Lowest level of a polyomino of 14 squares with repulsive walls

· · · A ·
B C · D E
F G H I ·
J K L M ·
· · · N ·

In the union of these 14 unit squares, a particle has the energy ∫|∇ψ|² + ∮αψ², so that ∂ψ/∂n + αψ = 0 on the boundary. Here α = 3 on every wall. Bound the lowest eigenvalue λ, in the continuum. Then bound the probabilities of some well-occupied squares.

Bounds, including those on probabilities, are rounded outwards (lower ones down, upper ones up). Gaps and the probabilities' ranges come from the printed bounds.

A constant ψ gives λ ≤ (3×22)/14 = 33/7. Along a straight run of squares, the energy per unit probability is at least the lowest level of an interval with the same length and end coefficients.

direction | runs | length | α at the ends | level ≥
along x | A, N | 1 | 3, 3 | 3.906
along x | BC, DE | 2 | 3, 3 | 1.421
along x | FGHI, JKLM | 4 | 3, 3 | 0.455
along y | ADIMN | 5 | 3, 3 | 0.308
along y | BFJ, CGK | 3 | 3, 3 | 0.741
along y | E | 1 | 3, 3 | 3.906
along y | HL | 2 | 3, 3 | 1.421

No square's two runs are cheaper than I's, so slicing gives λ ≥ 0.763.

From above, try a piecewise bilinear ψ with these corner values:

 ·  ·  ·  0  0  ·
 1  4  1  0  1  0
 5 14  8  4  2  0
 5 16 17 11  3  ·
 1  5  6  4  2  ·
 ·  ·  ·  0  0  ·

Summed over A to N, ∫|∇ψ|² = (4 + 546 + 564 + 48 + 16 + 610 + 268 + 538 + 282 + 724 + 732 + 598 + 282 + 64)/6 = 2638/3 and ∫ψ² = (4 + 1560 + 1920 + 132 + 28 + 3904 + 6928 + 3868 + 1032 + 1990 + 4722 + 3544 + 1032 + 112)/36 = 7694/9. The integral of ψ² is 214 where α = 3. So λ ≤ 6846/3847 ≤ 1.780.

Hersch's method gives each shared edge its own number p, and adds p∫ψ² over that edge to the energy on one side and −p∫ψ² on the other, which changes nothing in total. Each square then separates into intervals with these Robin coefficients at their ends (α at walls), and λ is at least the lowest square's level. The table gives each interval's two coefficients and its ground state, with rounded constants and coordinates measured within the square, and adds up the exact levels, each rounded down.

square | x ends: ground state | y ends: ground state | level ≥
A | (3, 3): sin(1.98x + 0.58) | (−1.58, 3): sinh(1.53(1−y) + 0.56) | 3.906 − 2.351 = 1.555
B | (3, −0.27): sin(0.986x + 0.32) | (−0.47, 3): sin(0.772(1−y) + 0.25) | 0.972 + 0.596 = 1.568
C | (0.27, 3): sin(1.35(1−x) + 0.42) | (−0.86, 3): sinh(0.509(1−y) + 0.17) | 1.813 − 0.259 = 1.554
D | (3, 1.58): sin(1.77x + 0.53) | (−1.27, 1.58): sinh(1.25(1−y) + 1.1) | 3.124 − 1.551 = 1.573
E | (−1.58, 3): sinh(1.53(1−x) + 0.56) | (3, 3): sin(1.98y + 0.58) | −2.351 + 3.906 = 1.555
F | (3, −0.35): sin(0.909x + 0.29) | (0.31, 0.47): cos(0.853y − 0.35) | 0.826 + 0.726 = 1.552
G | (0.35, 0.33): cos(0.802x − 0.41) | (0.21, 0.86): cos(0.952y − 0.22) | 0.643 + 0.906 = 1.549
H | (−0.33, 0.44): sinh(0.184(1−x) + 0.45) | (0.11, 3): sin(1.26(1−y) + 0.40) | −0.034 + 1.588 = 1.554
I | (−0.44, 3): sin(0.809(1−x) + 0.26) | (0.02, 1.27): cos(0.950y − 0.021) | 0.655 + 0.902 = 1.557
J | (3, −0.44): sin(0.809x + 0.26) | (3, −0.31): sin(0.949y + 0.31) | 0.655 + 0.900 = 1.555
K | (0.44, 0.09): cos(0.694x − 0.57) | (3, −0.21): sin(1.04y + 0.33) | 0.481 + 1.077 = 1.558
L | (−0.09, 0.48): cos(0.553x + 0.16) | (3, −0.11): sin(1.12y + 0.36) | 0.306 + 1.246 = 1.552
M | (−0.48, 3): sin(0.759(1−x) + 0.25) | (1.58, −0.02): sin(0.991y + 0.56) | 0.576 + 0.981 = 1.557
N | (3, 3): sin(1.98x + 0.58) | (3, −1.58): sinh(1.53y + 0.56) | 3.906 − 2.351 = 1.555

Hence λ ≥ 1.549, set by G. Subdividing tightens this. Each row below uses the optimal p on its grid for the lower bound, and Rayleigh–Ritz with piecewise biquadratic functions for the upper one. Graded parts grow as 1:3:5:… from both ends.

parts per side | numbers p | functions | lower | upper | gap/upper | time
1 | 17 | 79 | 1.554 | 1.589 | 2.2% | 6 ms
2 equal | 90 | 269 | 1.572 | 1.585 | 0.82% | 20 ms
4 graded | 404 | 985 | 1.5799 | 1.5836 | 0.23% | 40 ms
8 graded | 1704 | 3761 | 1.58244 | 1.58339 | 0.060% | 0.3 s
16 graded | 6992 | 14689 | 1.58313 | 1.58338 | 0.016% | 0.8 s

Add a potential ±v where the ground state has probability P. As a trial state it gives λ(±v) ≤ λ ± vP, so with λ ≤ 1.58338, Hersch's lower bounds on λ(+v) and λ(−v) confine P.

place | v | λ(+v) ≥ | λ(−v) ≥ | proved range of P | best trial state
G | 0.1 | 1.60513 | 1.56024 | 21.7% to 23.2% | 22.4%
K | 0.1 | 1.59740 | 1.56810 | 14.0% to 15.3% | 14.7%
H | 0.1 | 1.59648 | 1.56897 | 13.1% to 14.5% | 13.7%
L | 0.1 | 1.59485 | 1.57060 | 11.4% to 12.8% | 12.1%